Diffusion coefficient of an exclusion process with longer or concerted jumps

Each site of an infinite chain is empty (0) or holds a particle (1). Strings of adjacent sites change at these rates:
0100 ⇌ 0010: 2 both ways
0101 ⇌ 0011: 1 both ways
1100 ⇌ 1010: 1 both ways
110 ⇌ 011: 1/2 both ways
1100 ⇌ 0011: 1 both ways
In equilibrium the sites are independent, and 0, 1 have probabilities 2/3, 1/3. Particles are conserved, so there is no gap: if nothing else is conserved, hydrodynamics predicts that a wave of small wave number k relaxes at the rate Dk². Bound the Green–Kubo coefficient D.

Bounds are rounded outwards (lower ones down, upper ones up). Percentages come from the printed bounds, and the one after “at least” is rounded down.

The density is 1/3, and the particle number's variance per site is χ = 2/9. By the Varadhan–Spohn formula, Dχ is the infimum of ΣPc(d + δG)². The sum is over the forward moves, of probability P, rate c and particle displacement d, and δG is the change in any weighted count G of local patterns. G = 0 gives Dχ ≤ (8/81)(2) + (4/81) + (4/81) + (2/27)(1/2)(4) + (4/81)(16) = 100/81, so D ≤ 50/9.

Upper bounds. Let N count a pattern, with * for any site. Scaling one count optimally removes b²/A, where b = ΣPc·d·δG and A = ΣPc·δG². For G = N(1*11) − N(11*1), the flux Pc splits by (d, δG) as (1, −1): 320/6561, (1, 0): 440/2187, (1, 1): 32/729, (1, 2): 16/6561, (2, −2): 16/19683, (2, −1): 152/19683, (2, 0): 131/6561, (2, 1): 152/19683, (2, 2): 16/19683, (4, −2): 16/6561, (4, −1): 112/6561, (4, 0): 196/6561. The distinct gains from a pattern of up to 4 sites that contains no 0, alone or less its mirror image:
G | b | A | D ≤
N(1*11) | −32/729 | 656/6561 | 5.469
N(1*11) − N(11*1) | −64/729 | 992/6561 | 5.327

Lower bounds. Take other reversible rates a, of either sign, on the same moves, such that forward minus backward rates in a window equal h(window less its last site) − h(window less its first). Then ΣPa·δG = 0 for every G, and Cauchy–Schwarz gives Dχ ≥ (ΣPad)²/Σ(Pa²/c).
With each rule padded to 4 sites (an odd extra site goes on the right), take a = 3 for 0100→0010, 1 for 1100→0110, 1 for 1101→0111, 3 for 1100→0011, and otherwise 0. Then h = 3[*1*] + 3[1*1] + [11*] − 3[111], where brackets test a pattern. So Dχ ≥ (28/27)²/(28/27), and D ≥ 14/3.
With each rule padded to 6 sites (an odd extra site goes on the right), take a = 11 for 001000→000100, 15 for 001001→000101, 15 for 101000→100100, 19 for 101001→100101, 2 for 001010→000110, −1 for 001011→000111, 5 for 101010→100110, 2 for 101011→100111, 2 for 011000→010100, 5 for 011001→010101, −1 for 111000→110100, 2 for 111001→110101, 4 for 011000→001100, 3 for 011001→001101, 6 for 011010→001110, 6 for 011011→001111, 7 for 111000→101100, 6 for 111001→101101, 8 for 111010→101110, 8 for 111011→101111, 17 for 011000→000110, 19 for 011001→000111, 18 for 111000→100110, 20 for 111001→100111. Then h = 11[**1**] + 4[**1*1] + 8[**11*] − 5[**111] − 4[*1**1] + 13[*1*1*] + 7[*1*11] + 12[*11**] − [*11*1] − 20[*111*] − [*1111] − 4[1**1*] + 4[1*1**] − [1*1*1] − 3[1*11*] + 2[1*111] + 7[11*1*] − 3[11*11] − 3[111**] + 2[111*1] − [1111*]. So Dχ ≥ (1432/243)²/(7540/243), and D ≥ 5.036.

Optimizing over all patterns, or all such rates, within a window:
sites | independent choices of a | D ≥ | D ≤ | seconds
2 | – | – | 5.556 | <0.01
3 | – | – | 5.556 | <0.01
4 | 3 | 4.666 | 5.327 | 0.01
5 | – | – | 5.308 | 0.03
6 | 8 | 5.042 | 5.298 | 0.1
7 | – | – | 5.294 | 0.5
8 | 26 | 5.240 | 5.293 | 2
10 | 96 | 5.276 | – | 2

So 5.276 ≤ D ≤ 5.293, a width of 0.32% of the upper bound. The uncorrelated estimate G = 0 is too high by at least 4.9%. With the same rates at other densities (a on 8 sites, G on 7):
density | bound from G = 0 | D ≥ | D ≤
1/19 | 2.798 | 2.778 | 2.782
1/7 | 3.960 | 3.851 | 3.871
3/5 | 5.840 | 5.518 | 5.568
9/11 | 4.381 | 4.268 | 4.283